H in a harmonic wire, m = 2: a two-sided bound from Temple's inequality, and the terms that raise the lower bound

An electron moves at distance r from a charge 1 fixed at the origin, and at distance ρ from the z axis. A harmonic trap centred on the origin has frequency 0 along z and 0.03 across. E is the lowest level with angular momentum 2 about the z axis. In atomic units
  H = −∇²/2 + V, with V = 9ρ²/20000 − 1/r.
The task is to bound E from both sides, without a basis set. Proved bounds are rounded outwards at each step, starting from unrounded values. The window and the final percentages come from the printed energies, and a number after “at most” is rounded up.

The configurations are 0 ≤ ρ ≤ r. The lowest state is unique and has no nodes beyond those that its symmetry forces, so it is χ times a function of r and ρ, where χ = (x + iy)². As ∇²χ = 0, ∇²(χf) = χΔf, where Δf = ∇²f + 2∇χ·∇f/χ. Then
  |∇r|² = 1, |∇ρ|² = 1, ∇r·∇ρ = ρ/r, Δr = 6/r, Δρ = 5/ρ.

Let E₁ be the next level among states of this form, or the start of their continuum if there is none. On these states (H − E)(H − E₁) ≥ 0, as no level lies between. For a trial state with mean ⟨H⟩ < E₁ and variance σ² = ⟨H²⟩ − ⟨H⟩², that gives
  ⟨H⟩ − σ²/(E₁ − ⟨H⟩) ≤ E ≤ ⟨H⟩ (Temple's inequality).
E₁ may be replaced by a proved lower bound that is still above ⟨H⟩, but not by a variational estimate, which is too high. So first bound E₁ from below.

Share the kinetic energy between K = −κ∇²/2 − 1/r and L = −η²∇²/2 + 9ρ²/20000, with κ + η² = 1.
Take K first. This is hydrogen-like, with levels −1/(2κn²), and among all states with this symmetry there is one with n = 3 below those with n = 4. So its two lowest levels are at least K₀ = −1/(18κ) and K₁ = −1/(32κ).
Now take L. This is an oscillator with frequencies 0.03η across the axis and 0 along it. Motion along the axis is free, so the spectrum is continuous from its lowest point. So its two lowest levels are at least L₀ = 0.09η and L₁ = 0.09η.
By Weyl's inequality, E₁ is at least K₁ + L₀ and at least K₀ + L₁. Scan η from 0 to 0.95 in steps of 0.05. Some of the results, including the best, are:
  η | K₁ + L₀ | K₀ + L₁
  0 | −0.0313 | −0.0556
  0.3 | −0.0074 | −0.0341
  0.6 | 0.0051 | −0.0329
  0.9 | −0.0835 | −0.2114
The best is η = 0.6, which proves E₁ ≥ 0.0051.

So use E₁ ≥ 0.0051. Now take ψ = χP exp(−S). For any function g,
  H(χg exp(−S)) = χ(Wg + ∇S·∇g − Δg/2) exp(−S), with W = V + ΔS/2 − |∇S|²/2.
The variance is the mean square of Hψ/ψ − ⟨H⟩, the deviation of the local energy. Each round shows how much of it lies in a few regions, but chooses its term by scanning a fixed list of 15 terms for P and 3 for S, with S limited to three terms in all. A constant in a denominator is tried at two values, and the better is used. Terms are ranked by the lower bound that they give. The best term, one of the next four, the one with the lowest ⟨H⟩ and a few drawn at random are shortlisted and optimized more thoroughly, and the best of them is kept. A large variational calculation, which is no part of the proof, is done first to set the regions and the constants, to measure gains and to judge when to stop.
The tables below are only computed. Those of the shortlists use unrounded values, and leave out near-ties with the best. For each state that is kept, P is optimized again after S is rounded, and ⟨H⟩ and σ² are enclosed by quadrature with rigorous error bounds.

Start with S = 0.43r and P = 1. The local energy is
  W = 0.29/r − 0.09245 + 0.00045ρ²,
so its mean and variance follow from those of its terms, which are shown rounded:
  term | mean | covariances with the terms so far
  1/r | 0.14333 | 0.004109
  ρ² | 64.90 | −2.326, 2808
Then ⟨H⟩ ≈ −0.02168 and σ² ≤ 3.08×10⁻⁴. Temple's correction is at most 3.08×10⁻⁴/0.0267 ≤ 0.0116, which proves −0.0333 ≤ E ≤ −0.0216.

Round 1. Of four regions, which may overlap, those with the most variance are:
  region | probability | share of σ² | mean deviation there
  r > 12 | 11% | 55% | 0.028
  ρ < 4 | 10% | 23% | 0.014
  ρ > 10 | 19% | 56% | 0.021
With S = αr, some shortlisted terms for P have these values of ∇S·∇g − Δg/2:
  g = ρ⁴: 4αρ⁴/r − 16ρ²
  g = ρ⁴/r: −16ρ²/r + 6ρ⁴/r³ + 3αρ⁴/r²
  g = rρ⁴: −16rρ² − 7ρ⁴/r + 5αρ⁴
With all the parameters optimized again for each shortlisted term:
  term | its coefficient | ⟨H⟩ | σ² | lower bound
  ρ² in S | 0.0077 | −0.023712 | 2.24×10⁻⁵ | −0.02449
  ρ⁴ in P | −0.0000043 | −0.022671 | 1.92×10⁻⁴ | −0.02959
  ρ⁴/r in P | −0.00011 | −0.023026 | 1.46×10⁻⁴ | −0.02822
  rρ⁴ in P | −0.00000015 | −0.022355 | 2.32×10⁻⁴ | −0.03080
  r² in S | 0.0090 | −0.023528 | 3.48×10⁻⁵ | −0.02474
Keep ρ² in S. Rounded, S = 0.33r + 0.0078ρ² and P = 1.
Then ⟨H⟩ ≈ −0.0236992 and σ² ≤ 2.29×10⁻⁵. Temple's correction is at most 2.29×10⁻⁵/0.0287 ≤ 7.98×10⁻⁴, which proves −0.024498 ≤ E ≤ −0.023699.

Round 2. Of four regions, which may overlap, those with the most variance are:
  region | probability | share of σ² | mean deviation there
  r > 12 | 8% | 41% | 0.009
  ρ < 4 | 9% | 10% | 0.0032
  ρ > 10 | 13% | 31% | 0.0039
With S = αr + βρ², some shortlisted terms for P have these values of ∇S·∇g − Δg/2:
  g = ρ⁴: −16ρ² + 4αρ⁴/r + 8βρ⁴
  g = 1/(30 + r²): 7/(30 + r²)² − 2αr/(30 + r²)² − 4βρ²/(30 + r²)² − 4r²/(30 + r²)³
  g = ρ²: −6 + 2αρ²/r + 4βρ²
With all the parameters optimized again for each shortlisted term:
  term | its coefficient | ⟨H⟩ | σ² | lower bound
  ρ⁴ in P | −0.0000045 | −0.0238048 | 1.43×10⁻⁵ | −0.024298
  1/(30 + r²) in P | −9.6 | −0.0239055 | 1.02×10⁻⁵ | −0.024258
  ρ² in P | 0.0078 | −0.0238916 | 7.39×10⁻⁶ | −0.024147
  ρ²/(100 + r²) in P | 0.66 | −0.0239536 | 2.48×10⁻⁶ | −0.024039
  r² − ρ² in S | 0.0042 | −0.0239621 | 3.03×10⁻⁶ | −0.024067
Keep ρ²/(100 + r²) in P, although r² − ρ² in S gives a lower ⟨H⟩. Rounded, S = 0.352r + 0.0087ρ² and P = 1 + 0.67ρ²/(100 + r²).
Then ⟨H⟩ ≈ −0.02395506 and σ² ≤ 2.45×10⁻⁶. Temple's correction is at most 2.45×10⁻⁶/0.0290 ≤ 8.45×10⁻⁵, which proves −0.0240396 ≤ E ≤ −0.0239550.

Round 3. Of four regions, which may overlap, those with the most variance are:
  region | probability | share of σ² | mean deviation there
  r > 12 | 7% | 50% | 0.0023
  ρ < 4 | 9% | 19% | −0.0008
  ρ > 10 | 11% | 42% | −0.0002
With S = αr + βρ², some shortlisted terms for P have these values of ∇S·∇g − Δg/2:
  g = ρ⁴/r³: −16ρ²/r³ + 15ρ⁴/r⁵ + αρ⁴/r⁴ + 8βρ⁴/r³ − 6βρ⁶/r⁵
  g = ρ⁴/(20 + r)²: −16ρ²/(20 + r)² + 4αρ⁴/(r(20 + r)²) + 8βρ⁴/(20 + r)² + 14ρ⁴/(r(20 + r)³) − 2αρ⁴/(20 + r)³ − 4βρ⁶/(r(20 + r)³) − 3ρ⁴/(20 + r)⁴
  g = r²: −7 + 2αr + 4βρ²
With all the parameters optimized again for each shortlisted term:
  term | its coefficient | ⟨H⟩ | σ² | lower bound
  ρ⁴/r³ in P | no gain (meaning under about 1% of what is left to gain)
  r² in S | 0.0021 | −0.02397857 | 4.55×10⁻⁷ | −0.0239942
  ρ⁴/(20 + r)² in P | 0.039 | −0.02396942 | 1.12×10⁻⁶ | −0.0240079
  r² in P | −0.0017 | −0.02397890 | 2.84×10⁻⁷ | −0.0239887
Keep r² in P. Rounded, S = 0.337r + 0.0075ρ² and P = 1 + 0.45ρ²/(100 + r²) − 0.00172r².
Then ⟨H⟩ ≈ −0.023979019 and σ² ≤ 2.83×10⁻⁷. Temple's correction is at most 2.83×10⁻⁷/0.0290 ≤ 9.76×10⁻⁶, which proves −0.02398878 ≤ E ≤ −0.02397901.

Round 4. Of four regions, which may overlap, those with the most variance are:
  region | probability | share of σ² | mean deviation there
  r > 12 | 6% | 61% | 0.0003
  ρ < 4 | 10% | 10% | −0.00037
  ρ > 10 | 11% | 46% | within ±0.00005
With S = αr + βρ², some shortlisted terms for P have these values of ∇S·∇g − Δg/2:
  g = rρ⁴: −16rρ² − 7ρ⁴/r + 5αρ⁴ + 8βrρ⁴ + 2βρ⁶/r
  g = ρ²/(30 + r²): −6/(30 + r²) + 2αρ²/(r(30 + r²)) + 4βρ²/(30 + r²) + 11ρ²/(30 + r²)² − 2αrρ²/(30 + r²)² − 4βρ⁴/(30 + r²)² − 4r²ρ²/(30 + r²)³
With all the parameters optimized again for each shortlisted term:
  term | its coefficient | ⟨H⟩ | σ² | lower bound
  rρ⁴ in P | −0.000000024 | −0.02397954 | 2.38×10⁻⁷ | −0.0239877
  ρ²/(30 + r²) in P | −0.012 | −0.02397899 | 2.78×10⁻⁷ | −0.0239885
  1/(30 + r²) in P | 0.94 | −0.02397901 | 2.67×10⁻⁷ | −0.0239882
  ρ² in P | −0.00054 | −0.02397985 | 2.12×10⁻⁷ | −0.0239871
Keep ρ² in P. Rounded, S = 0.339r + 0.0071ρ² and P = 1 + 0.47ρ²/(100 + r²) − 0.0015r² − 0.00054ρ².
Then ⟨H⟩ ≈ −0.023979770 and σ² ≤ 2.19×10⁻⁷. Temple's correction is at most 2.19×10⁻⁷/0.0290 ≤ 7.56×10⁻⁶, which proves −0.02398733 ≤ E ≤ −0.02397976.

Round 5. Of four regions, which may overlap, those with the most variance are:
  region | probability | share of σ² | mean deviation there
  r > 12 | 6% | 53% | 0.0004
  ρ < 4 | 10% | 23% | −0.00041
  ρ > 10 | 11% | 46% | 0.00010
With S = αr + βρ², some shortlisted terms for P have these values of ∇S·∇g − Δg/2:
  g = r³: −12r + 3αr² + 6βrρ²
  g = ρ⁴/(3 + r)²: −16ρ²/(3 + r)² + 4αρ⁴/(r(3 + r)²) + 8βρ⁴/(3 + r)² + 14ρ⁴/(r(3 + r)³) − 2αρ⁴/(3 + r)³ − 4βρ⁶/(r(3 + r)³) − 3ρ⁴/(3 + r)⁴
  g = r²ρ²: −6r² − 11ρ² + 4αrρ² + 4βr²ρ² + 4βρ⁴
With all the parameters optimized again for each shortlisted term:
  term | its coefficient | ⟨H⟩ | σ² | lower bound
  r³ in P | 0.000064 | −0.023980853 | 8.44×10⁻⁸ | −0.02398376
  ρ⁴/(3 + r)² in P | 0.00042 | −0.023980186 | 1.77×10⁻⁷ | −0.02398627
  ρ⁴ in P | 0.00000037 | −0.023979932 | 2.07×10⁻⁷ | −0.02398705
  r² in S | 0.0016 | −0.023980920 | 7.13×10⁻⁸ | −0.02398337
  r²ρ² in P | 0.0000032 | −0.023980533 | 1.14×10⁻⁷ | −0.02398446
Keep r² in S. Rounded, S = 0.335r + 0.0055ρ² + 0.00155r² and P = 1 + 0.4ρ²/(100 + r²) − 0.00044r² − 0.00165ρ².
Then ⟨H⟩ ≈ −0.023980911 and σ² ≤ 7.21×10⁻⁸. Temple's correction is at most 7.21×10⁻⁸/0.0290 ≤ 2.49×10⁻⁶, which proves −0.02398341 ≤ E ≤ −0.02398091.

Round 6. Of four regions, which may overlap, those with the most variance are:
  region | probability | share of σ² | mean deviation there
  r > 12 | 6% | 55% | 0.00023
  ρ < 4 | 10% | 14% | −0.00021
  ρ > 10 | 11% | 51% | 0.00004
With S = αr + βρ² + γr², some shortlisted terms for P have these values of ∇S·∇g − Δg/2:
  g = 1/(30 + r²): 7/(30 + r²)² − 2αr/(30 + r²)² − 4βρ²/(30 + r²)² − 4γr²/(30 + r²)² − 4r²/(30 + r²)³
  g = ρ⁴: −16ρ² + 4αρ⁴/r + 8βρ⁴ + 8γρ⁴
  g = rρ²: −6r − 5ρ²/r + 3αρ² + 4βrρ² + 2βρ⁴/r + 6γrρ²
  g = rρ⁴: −16rρ² − 7ρ⁴/r + 5αρ⁴ + 8βrρ⁴ + 2βρ⁶/r + 10γrρ⁴
  g = ρ⁴/r²: −16ρ²/r² + 11ρ⁴/r⁴ + 2αρ⁴/r³ + 8βρ⁴/r² − 4βρ⁶/r⁴ + 4γρ⁴/r²
  g = r³: −12r + 3αr² + 6βrρ² + 6γr³
  g = r²ρ²: −6r² − 11ρ² + 4αrρ² + 4βr²ρ² + 4βρ⁴ + 8γr²ρ²
With all the parameters optimized again for each shortlisted term:
  term | its coefficient | ⟨H⟩ | σ² | lower bound
  1/(30 + r²) in P | 1.9 | −0.023981054 | 3.91×10⁻⁸ | −0.02398240
  ρ⁴ in P | 0.0000031 | −0.023981138 | 3.31×10⁻⁸ | −0.02398228
  rρ² in P | −0.00014 | −0.023981005 | 3.32×10⁻⁸ | −0.02398215
  rρ⁴ in P | 0.000000079 | −0.023981115 | 2.91×10⁻⁸ | −0.02398211
  ρ⁴/r² in P | 0.00050 | −0.023980826 | 6.19×10⁻⁸ | −0.02398296
  r³ in P | 0.00013 | −0.023980615 | 7.08×10⁻⁸ | −0.02398305
  r²ρ² in P | −0.0000032 | −0.023980945 | 4.75×10⁻⁸ | −0.02398258
Keep rρ⁴ in P, although ρ⁴ in P gives a lower ⟨H⟩. Rounded, S = 0.335r + 0.0043ρ² + 0.0017r² and P = 1 + 0.381ρ²/(100 + r²) − 0.00029r² − 0.00278ρ² + 0.00000008rρ⁴.
Then ⟨H⟩ ≈ −0.023981101 and σ² ≤ 3.03×10⁻⁸. Temple's correction is at most 3.03×10⁻⁸/0.0290 ≤ 1.05×10⁻⁶, which proves −0.02398216 ≤ E ≤ −0.02398110.

Round 7. Of four regions, which may overlap, those with the most variance are:
  region | probability | share of σ² | mean deviation there
  r < 4 | 5% | 25% | −0.00011
  r > 12 | 6% | 39% | 0.00004
  ρ < 4 | 10% | 29% | −0.00006
With all the parameters optimized again for each shortlisted term:
  term | its coefficient | ⟨H⟩ | σ² | lower bound
  ρ⁴ in P | 0.00000072 | −0.023981138 | 2.77×10⁻⁸ | −0.02398209
  r²ρ² in P | −0.0000018 | −0.023981130 | 2.66×10⁻⁸ | −0.02398204
  r³ in P | 0.000034 | −0.023981170 | 2.13×10⁻⁸ | −0.02398190
  1/(30 + r²) in P | 1.3 | −0.023981153 | 1.65×10⁻⁸ | −0.02398172
Keep 1/(30 + r²) in P, although r³ in P gives a lower ⟨H⟩. Rounded, S = 0.329r + 0.0046ρ² + 0.0019r² and P = 1 + 0.41ρ²/(100 + r²) − 0.00026r² − 0.00267ρ² + 0.000000068rρ⁴ + 1.4/(30 + r²).
Then ⟨H⟩ ≈ −0.0239811542 and σ² ≤ 1.68×10⁻⁸. Temple's correction is at most 1.68×10⁻⁸/0.0290 ≤ 5.80×10⁻⁷, which proves −0.023981735 ≤ E ≤ −0.023981154.

Round 8. Of four regions, which may overlap, those with the most variance are:
  region | probability | share of σ² | mean deviation there
  r > 12 | 6% | 40% | −0.00002
  ρ < 4 | 10% | 27% | 0.00001
  ρ > 10 | 11% | 24% | −0.00005
With S = αr + βρ² + γr², some shortlisted terms for P have these values of ∇S·∇g − Δg/2:
  g = ρ⁴/r: −16ρ²/r + 6ρ⁴/r³ + 3αρ⁴/r² + 8βρ⁴/r − 2βρ⁶/r³ + 6γρ⁴/r
With all the parameters optimized again for each shortlisted term:
  term | its coefficient | ⟨H⟩ | σ² | lower bound
  ρ⁴/(20 + r)² in P | 0.00080 | −0.023981190 | 1.34×10⁻⁸ | −0.02398165
  ρ⁴/r² in P | 0.000071 | −0.023981184 | 1.35×10⁻⁸ | −0.02398165
  rρ² in P | −0.00010 | −0.023981164 | 1.14×10⁻⁸ | −0.02398156
  r³ in P | 0.000024 | −0.023981198 | 1.23×10⁻⁸ | −0.02398162
  ρ⁴/r in P | 0.0000081 | −0.023981187 | 1.37×10⁻⁸ | −0.02398166
Keep rρ² in P, although r³ in P gives a lower ⟨H⟩. Rounded, S = 0.331r + 0.0045ρ² + 0.0025r² and P = 1 + 0.268ρ²/(100 + r²) + 0.00043r² − 0.00114ρ² + 0.000000105rρ⁴ + 0.96/(30 + r²) − 0.000099rρ².
Then ⟨H⟩ ≈ −0.0239811627 and σ² ≤ 1.15×10⁻⁸. Temple's correction is at most 1.15×10⁻⁸/0.0290 ≤ 3.97×10⁻⁷, which proves −0.023981560 ≤ E ≤ −0.023981162.
Only eight rounds were planned, so stop here.

The window is 4.0×10⁻⁷ wide, at most 3.5×10⁻⁶ of the binding energy below the continuum for this symmetry at 0.09. The large variational calculation gives E ≈ −0.023981235 and E₁ ≤ 0.0347 (computed). So 82% of the window lies below E, and a better bound on E₁ could cut Temple's correction by at most 51%.